Does a stack of six dielectric layers reflect at every angle up to 90°?

An infinite stack of period 1 has thicknesses d = 0.05, 0.1, 0.05, 0.4, 0.1 and 0.3 and permittivities ε = 2, 4, 8, 16, 2.5 and 16. Let ν be the period over the vacuum wavelength, and λ = (2πν)². Light that has angle θ in vacuum obeys −(p u′)′ = λ w u, with p = 1 and w = ε − sin²θ for TE waves, or p = 1/ε and w = 1 − sin²θ/ε for TM waves. The first gap runs from ν₁ to ν₂. Is any frequency in it for both polarizations and all θ ≤ 90°?

Bounds are rounded outwards (lower ones down, upper ones up). Percentages come from the printed numbers.

As θ grows w falls, so by min–max every edge rises, and only ν₂ at 0° and ν₁ at 90° matter. At 0° the two polarizations have the same bands, so start there with TE. The edges are the two lowest antiperiodic eigenvalues λⱼ = 1/xⱼ, and by Hadamard's theorem the period's transfer matrix has (2 + tr T)/4 = Π(1 − λxⱼ). A layer with r = d/p, m = wd and φ² = λrm multiplies (u, pu′) by [[cos φ, r sin φ/φ], [−λm sin φ/φ, cos φ]]. The running product T is a power series with exact rational coefficients, shown here cut short and rounded:

through layer | r | m | T₁₁ | T₁₂ | T₂₁ | T₂₂
1 | 0.05 | 0.1 | 1 − 0.0025λ + 1.0417×10⁻⁶λ² | 0.05 − 4.1667×10⁻⁵λ | −0.1λ + 8.3333×10⁻⁵λ² | 1 − 0.0025λ + 1.0417×10⁻⁶λ²
2 | 0.1 | 0.4 | 1 − 0.0325λ + 0.00019271λ² | 0.15 − 0.0019583λ | −0.5λ + 0.00575λ² | 1 − 0.0425λ + 0.00026771λ²
3 | 0.05 | 0.4 | 1 − 0.0675λ + 0.00090521λ² | 0.2 − 0.00575λ | −0.9λ + 0.025083λ² | 1 − 0.1125λ + 0.0016927λ²
4 | 0.4 | 6.4 | 1 − 1.7075λ + 0.52401λ² | 0.6 − 0.47742λ | −7.3λ + 4.3398λ² | 1 − 2.6725λ + 1.0017λ²
5 | 0.1 | 0.25 | 1 − 2.45λ + 0.98239λ² | 0.7 − 0.75258λ | −7.55λ + 4.8589λ² | 1 − 2.835λ + 1.1551λ²
6 | 0.3 | 4.8 | 1 − 5.435λ + 4.8341λ² | 1 − 2.1791λ | −12.35λ + 23.207λ² | 1 − 6.915λ + 7.7015λ²

The full, unrounded product has
(2 + tr T)/4 ≈ 1 − 3.0875 λ + 3.133893 λ² − 1.242631 λ³ + 0.2606201 λ⁴ − 0.03373583 λ⁵ + …

The xⱼ are the Green's operator's eigenvalues, all positive, and Newton's identities give its traces sₙ = Σ xⱼⁿ:
s₁ = Σr Σm/4 = 1×12.35/4 = 3.0875
s₂ ≈ 3.0875 s₁ − 3.133893 × 2 ≈ 3.264870
s₃ ≈ 3.0875 s₂ − 3.133893 s₁ + 1.242631 × 3 ≈ 4.132284
s₄ ≈ 3.0875 s₃ − 3.133893 s₂ + 1.242631 s₁ − 0.2606201 × 4 ≈ 5.320816
s₅ ≈ 3.0875 s₄ − 3.133893 s₃ + 1.242631 s₂ − 0.2606201 s₁ + 0.03373583 × 5 ≈ 6.898927

Since x₁ ≤ s₁, ν₁ ≥ 0.0905 (Lyapunov, Krein). The ratio sₙ/sₙ₋₁ bounds x₁ from below, being a weighted mean of the xⱼ. Likewise the roots of (s₃ − xs₂)(s₅ − xs₄) = (s₄ − xs₃)² are Ritz values, and bound x₁ and x₂ from below. From these s₂ to s₅, x² − 1.81410x + 0.666357 ≈ 0, so x₁ ≥ 1.3025 and x₂ ≥ 0.511. Each leaves less of s₅ for the other: x₁⁵ + x₂⁵ ≤ s₅, with x₂ ≤ x₁, gives x₁ ≤ 1.4700 and x₂ ≤ 1.26. The exact traces confirm all four. Without rounding, in terms of ν = 1/(2π√x), and ending at other traces, against a true gap of about 0.01145 (uncertified, from the roots of 2 + tr T):

last trace | ν₁ | ν₂ | share of the gap proved
1 | ≥ 0.0905 | ≥ 0.128 | none
2 | [0.118, 0.155] | ≥ 0.140 | none
3 | [0.125, 0.142] | ≥ 0.141 | none
4 | [0.129, 0.141] | [0.141, 0.482] | none
5 | [0.1312, 0.1395] | [0.141, 0.223] | 13.1%
6 | [0.1341, 0.1379] | [0.143, 0.157] | 44.5%
7 | [0.13585, 0.13644] | [0.1466, 0.1486] | 88.7%
8 | [0.136101, 0.136166] | [0.14744, 0.14770] | 98.5%
9 | [0.1361283, 0.1361352] | [0.147563, 0.147595] | 99.8%

For TM at 90°:

through layer | r | m | T₁₁ | T₁₂ | T₂₁ | T₂₂
1 | 0.1 | 0.025 | 1 − 0.00125λ + 2.6042×10⁻⁷λ² | 0.1 − 4.1667×10⁻⁵λ | −0.025λ + 1.0417×10⁻⁵λ² | 1 − 0.00125λ + 2.6042×10⁻⁷λ²
2 | 0.4 | 0.075 | 1 − 0.02625λ + 0.00011068λ² | 0.5 − 0.0040417λ | −0.1λ + 0.00085417λ² | 1 − 0.02375λ + 9.7135×10⁻⁵λ²
3 | 0.4 | 0.04375 | 1 − 0.075λ + 0.00081146λ² | 0.9 − 0.019083λ | −0.14375λ + 0.0030052λ² | 1 − 0.054375λ + 0.00055833λ²
4 | 6.4 | 0.375 | 1 − 2.195λ + 0.71804λ² | 7.3 − 4.0071λ | −0.51875λ + 0.35363λ² | 1 − 1.5919λ + 0.44796λ²
5 | 0.25 | 0.06 | 1 − 2.3322λ + 0.82325λ² | 7.55 − 4.4604λ | −0.57875λ + 0.48937λ² | 1 − 2.0374λ + 0.70143λ²
6 | 4.8 | 0.28125 | 1 − 5.7852λ + 5.4474λ² | 12.35 − 20.416λ | −0.86λ + 1.5992λ² | 1 − 4.8358λ + 3.8849λ²

The full, unrounded product has
(2 + tr T)/4 ≈ 1 − 2.65525 λ + 2.33308 λ² − 0.810775 λ³ + 0.149979 λ⁴ − 0.0171896 λ⁵ + …

s₁ = Σr Σm/4 = 12.35×0.86/4 = 2.65525
s₂ ≈ 2.65525 s₁ − 2.33308 × 2 ≈ 2.38419
s₃ ≈ 2.65525 s₂ − 2.33308 s₁ + 0.810775 × 3 ≈ 2.56803
s₄ ≈ 2.65525 s₃ − 2.33308 s₂ + 0.810775 s₁ − 0.149979 × 4 ≈ 2.80915
s₅ ≈ 2.65525 s₄ − 2.33308 s₃ + 0.810775 s₂ − 0.149979 s₁ + 0.0171896 × 5 ≈ 3.08833

From these s₂ to s₅, x² − 1.4516x + 0.38533 ≈ 0, so x₁ ≥ 1.1019 and x₂ ≥ 0.349. Then x₁ ≤ 1.2526 and x₂ ≤ 1.08. The exact traces confirm all four. Without rounding, in terms of ν = 1/(2π√x), and ending at other traces, against a true gap of about 0.009892:

last trace | ν₁ | ν₂ | share of the gap proved
1 | ≥ 0.0976 | ≥ 0.138 | none
2 | [0.128, 0.168] | ≥ 0.152 | none
3 | [0.136, 0.154] | ≥ 0.152 | none
4 | [0.139, 0.153] | [0.153, 0.554] | none
5 | [0.1422, 0.1517] | [0.153, 0.270] | 13.1%
6 | [0.1449, 0.1506] | [0.154, 0.174] | 34.4%
7 | [0.1477, 0.1489] | [0.1568, 0.1598] | 79.9%
8 | [0.14824, 0.14838] | [0.15800, 0.15838] | 97.3%
9 | [0.148297, 0.148312] | [0.158171, 0.158218] | 99.7%

So ν₁ at 90° lies in [0.148297, 0.148312] for TM, and nine traces likewise put it in [0.14143, 0.14144] for TE, against [0.147563, 0.147595] for ν₂ at 0°. Hence the first gaps share no frequency, though those of TE alone do.